Cutting a C₂₄H₁₈ hydrocarbon with four hexagons into fragments: lower bounds in the Hubbard model

The molecule is C₂₄H₁₈, with the SMILES C(=Cc1cccc2c(-c3ccccc3)cccc12)c1ccccc1. Its 24 carbons, numbered in that order, have one π orbital each, and the 27 bonds are 1–2–…–14, 15–16–17–18, 19–20–21–22–23–24, 1–19, 3–18, 7–18, 8–15, 9–14 and 19–24. The Hamiltonian is H = −t Σ hᵢⱼ + U Σ nᵢ↑nᵢ↓, where hᵢⱼ = Σσ (c†ᵢσ cⱼσ + h.c.) hops along a bond. Here t = 1 and U = 4, so energies are in units of t.

We bound E₀, the lowest energy of this finite lattice model with 24 π electrons, using interacting pieces of at most six atoms.

Bounds are rounded outwards (lower ones down, upper ones up), unless marked “about”. Gaps and percentages come from the printed numbers.

From above, the best determinant found, which breaks spin symmetry with |n↑ − n↓| up to 0.78, gives −12.508 and a matrix-product state of bond dimension 300 gives E₀ ≤ −15.431, with a hopping energy of −26.5. For a lower bound, put xᵢ = nᵢ − 1 and qᵢ = xᵢ²/2. Since Σxᵢ = 0, the on-site terms equal 4Σqᵢ. If H is cut into pieces, E₀ is at least the sum of their lowest eigenvalues, each taken over all electron numbers N and spins S (Anderson's bound).

Start with the bonds. Each term is shared equally among those of the 27 pieces that contain it. Like pieces share a row.

piece | how many | N, S | energy ≥
−h₁₂ + 2(q₁ + q₂) | 13 | 2, 0 | −1.2361
−h₁,₁₉ + 2q₁ + (4/3)q₁₉ | 10 | 2, 0 | −1.3334
−h₃,₁₈ + (4/3)(q₃ + q₁₈) | 4 | 2, 0 | −1.4416

So E₀ ≥ −13×1.2361 − 10×1.3334 − 4×1.4416 = −35.1697. The pieces' ground states disagree: ⟨q₃⟩ is 0.154 in {2, 3} but 0.171 in {3, 18} (the symmetry-averaged trial state has 0.128). Moving a little of a term to the piece where it contributes the higher energy raises the sum.

The next table tunes the shares, then adds a free-electron piece that spans the whole graph (its minimum is −Σ|one-electron levels|), and then lets overlapping pieces trade terms Sᵢ·Sⱼ, xᵢxⱼ and longer hops that cancel in the sum. A linking piece is a bond that those rings miss, with its neighbours if that makes at most six.

pieces | how many | atoms in each | equal | tuned | free piece | trades | gap/hopping energy | seconds
bonds | 27 | 2 | −35.17 | −35.10 | −27.20 | −27.20 | 44% | 5.3
stars (an atom and its neighbours) | 24 | 3–4 | −21.34 | −18.79 | −18.79 | −18.59 | 12% | 7.8
connected triples | 36 | 3 | −23.04 | −20.93 | −20.60 | −20.58 | 19% | 13
hexagons with linking pieces | 8 | 4–6 | −18.78 | −17.39 | −17.37 | −17.08 | 6.2% | 21
connected sets of four | 55 | 4 | −22.89 | −18.09 | −18.09 | −17.46 | 7.7% | 50
bonds with all their neighbours | 27 | 4–6 | −20.90 | −17.75 | −17.75 | −17.11 | 6.3% | 59

For the hexagons with linking pieces, the three steps remove 42%, 1% and 9% of the equal shares' gap. Without the free piece, the tuned bonds do worse than simply dropping U, which gives about −32.99.

Here is a whole certificate on the hexagons with linking pieces, with the shares from the column “tuned” rounded. One piece is left with no terms. A piece's slack is its mean in the trial state less its bound.

piece | copies | N, S | energy ≥ | slack
−0.4h₁₂ − h₂₃ − 0.7h₃₄ − 0.9h₃,₁₈ + 0.1q₁ + 3.3q₂ + 4.3q₃ + 0.2q₄ + 0.8q₁₈ | 1 | 5, 1/2 | −2.035 | 0.367
−0.6(h₁₂ + h₁₉,₂₀ + h₁₉,₂₄) − h₁,₁₉ + 3.9q₁ + 0.7q₂ + 4.1q₁₉ + 0.4(q₂₀ + q₂₄) | 1 | 5, 1/2 | −1.778 | 0.247
−0.3h₃₄ − 0.1h₃,₁₈ − (h₄₅ + h₅₆ + h₆₇) − 0.5h₇,₁₈ − 0.3q₃ + 3.8q₄ + 4(q₅ + q₆) + 2.3q₇ + 0.9q₁₈ | 1 | 6, 0 | −2.549 | 0.375
−0.9h₇₈ − h₈₉ − 0.6h₈,₁₅ − 0.4(h₉,₁₀ + h₉,₁₄) + 0.7q₇ + 4.3q₈ + 3.5q₉ + 0.2(q₁₀ + q₁₄) + 0.1q₁₅ | 1 | 6, 0 | −2.142 | 0.442
−0.1h₇₈ − 0.5h₇,₁₈ − 0.4h₈,₁₅ − (h₁₅,₁₆ + h₁₆,₁₇ + h₁₇,₁₈) + q₇ − 0.3q₈ + 3.9q₁₅ + 4(q₁₆ + q₁₇) + 2.3q₁₈ | 1 | 6, 0 | −2.614 | 0.346
−0.6(h₉,₁₀ + h₉,₁₄) − (h₁₀,₁₁ + h₁₁,₁₂ + h₁₂,₁₃ + h₁₃,₁₄) + 0.5q₉ + 3.8(q₁₀ + q₁₄) + 4(q₁₁ + q₁₂ + q₁₃) | 1 | 6, 0 | −3.287 | 0.099
−0.4(h₁₉,₂₀ + h₁₉,₂₄) − (h₂₀,₂₁ + h₂₁,₂₂ + h₂₂,₂₃ + h₂₃,₂₄) − 0.1q₁₉ + 3.6(q₂₀ + q₂₄) + 4(q₂₁ + q₂₂ + q₂₃) | 1 | 6, 0 | −2.991 | 0.087

So E₀ ≥ −2.035 − 1.778 − 2.549 − 2.142 − 2.614 − 3.287 − 2.991 = −17.396. The slacks add up to 1.963, which is this certificate's gap up to rounding, and 23% of that lies in the piece on {7, 8, 9, 10, 14, 15}. The best entry in the table of all the cuts gives −17.08 ≤ E₀ ≤ −15.431.